Bounds on the charge gap of m-terphenyl in the Hubbard model

The molecule is C₁₈H₁₄, with the SMILES c1ccc(-c2cccc(-c3ccccc3)c2)cc1. Its 18 carbons, numbered in that order, have one π orbital each, and the 20 bonds are 1–2–…–15, 17–18, 1–18, 4–17, 5–16, 9–16 and 10–15. The Hamiltonian is H = −t Σ hᵢⱼ + U Σ nᵢ↑nᵢ↓, where hᵢⱼ = Σσ (c†ᵢσ cⱼσ + h.c.) hops along a bond. Here t = 1 and U = 8, so energies are in units of t.

E(N) is the lowest energy of this finite lattice model with N π electrons and any spin. We bound Δ = E(19) + E(17) − 2E(18), the model's ionization energy less its electron affinity.

Bounds are rounded outwards (lower ones down, upper ones up). Differences and percentages come from the printed numbers.

The Hückel levels are ±2.3583, ±2.1358, ±1.8478, ±1.4142, ±1.1994, ±1 (twice), ±0.7654 and ±0.6622, so 18 free electrons close a shell below a gap of 1.3244. The graph is bipartite, so particle–hole symmetry gives E(19) = E(17) + 8.

energy | N = 17 | N = 18 | N = 19 | second difference
free electrons | −24.1040 | −24.7662 | −24.1040 | 1.3244
least interaction energy | 0 | 0 | 8 | 8
best determinant found (upper bounds) | −5.949 | −4.901 | 2.051 | 5.904
matrix-product state (upper bounds) | −8.185 | −6.478 | −0.185 | 4.586

To prove Δ > 0, lower bounds on E(17) and E(19) must add up to more than 2×(−6.478) = −12.956. For each N we minimize ⟨H⟩ over moments for which ⟨A†B⟩ is a positive semidefinite matrix and ⟨A†(Σnᵢ − N)⟩ = 0, averaging over the eight permutations of the atoms that preserve H, and verify the dual solution in interval arithmetic. For N = 17 and 19 every multiplet has a member with total Sᶻ = ½, so that is fixed too. Rung 0 draws A and B from 1, cᵢσ, nᵢ, nᵢ↑nᵢ↓, cᵢ↑cᵢ↓ and the spins Sᵢ, and each later rung adds a family, all together with adjoints, spin-rotated images and i ↔ j.

rung | added | most moments | seconds | E(17) ≥ | E(18) ≥ | E(19) ≥ | Δ ≥ | Δ ≤
0 | – | 676 | 1.2 | −24.104 | −24.766 | −16.104 | −27.252 | 41.162
1 | nᵢ↓cᵢ↑ on the 18 atoms | 972 | 1.8 | −10.922 | −8.486 | −2.922 | −0.888 | 8.602
2 | Sᶻᵢcⱼ↑ + S⁻ᵢcⱼ↓ on the 20 bonds | 2123 | 12 | −9.877 | −7.464 | −1.877 | 1.202 | 6.558
3 | three-site density matrices, ρ ⪰ 0 on the 26 connected triples | 3427 | 43 | −9.205 | −7.118 | −1.205 | 2.546 | 5.866

Rung 2 is the first to prove Δ > 0. By the last, 18 electrons are favoured over both 17 and 19 for every chemical potential between −6.478 + 9.205 = 2.727 and −1.205 + 6.478 = 5.273. From rung 3 on, the interaction provably widens the free gap of 1.3244. Rung 3 shows that the determinants' 5.904 is too high. The last brackets on the three energies are 1.020, 0.640 and 1.020 wide, which makes that on Δ 3.320 wide, or 72% of the trial states' |Δ|.

Rung 2 gives these bounds when it is told less about the sector.

rung 2 with | E(17) ≥ | E(18) ≥ | E(19) ≥ | Δ ≥ | Δ ≤
no condition on Sᶻ | −9.917 | −7.464 | −1.917 | 1.122 | 6.558
only ⟨Σnᵢ⟩ = N | −9.917 | −7.464 | −1.917 | 1.122 | 6.558

These are some of the last rung's uncertified moments, with the symmetry-averaged trial states' in brackets.

moment | N = 17 | N = 18 | N = 19
⟨n₁⟩ | 0.966 (0.976) | 1.000 (1.000) | 1.034 (1.024)
⟨n₂⟩ | 0.966 (0.977) | 1.000 (1.000) | 1.034 (1.022)
⟨n₃⟩ | 0.953 (0.961) | 1.000 (1.000) | 1.047 (1.039)
⟨n₄⟩ | 0.917 (0.915) | 1.000 (1.000) | 1.083 (1.085)
⟨n₅⟩ | 0.902 (0.873) | 1.000 (1.000) | 1.098 (1.127)
⟨n₆⟩ | 0.941 (0.925) | 1.000 (1.000) | 1.059 (1.075)
⟨n₇⟩ | 0.952 (0.953) | 1.000 (1.000) | 1.048 (1.047)
Σ⟨nᵢ↑nᵢ↓⟩ | 0.729 (0.663) | 0.796 (0.741) | 1.729 (1.663)

For other values of U rung 2 gives:

U | E(17) | E(18) | E(19) | Δ ≥ | trial Δ | Δ ≤
1 | [−20.554, −20.388] | [−20.645, −20.556] | [−19.554, −19.388] | 1.004 | 1.336 | 1.514
2 | [−17.718, −17.246] | [−17.237, −16.941] | [−15.718, −15.246] | 0.446 | 1.390 | 1.982
4 | [−13.799, −12.639] | [−12.374, −11.571] | [−9.799, −8.639] | −0.456 | 1.864 | 3.470
16 | [−6.937, −5.364] | [−3.989, −3.355] | [9.063, 10.636] | 8.836 | 11.982 | 13.250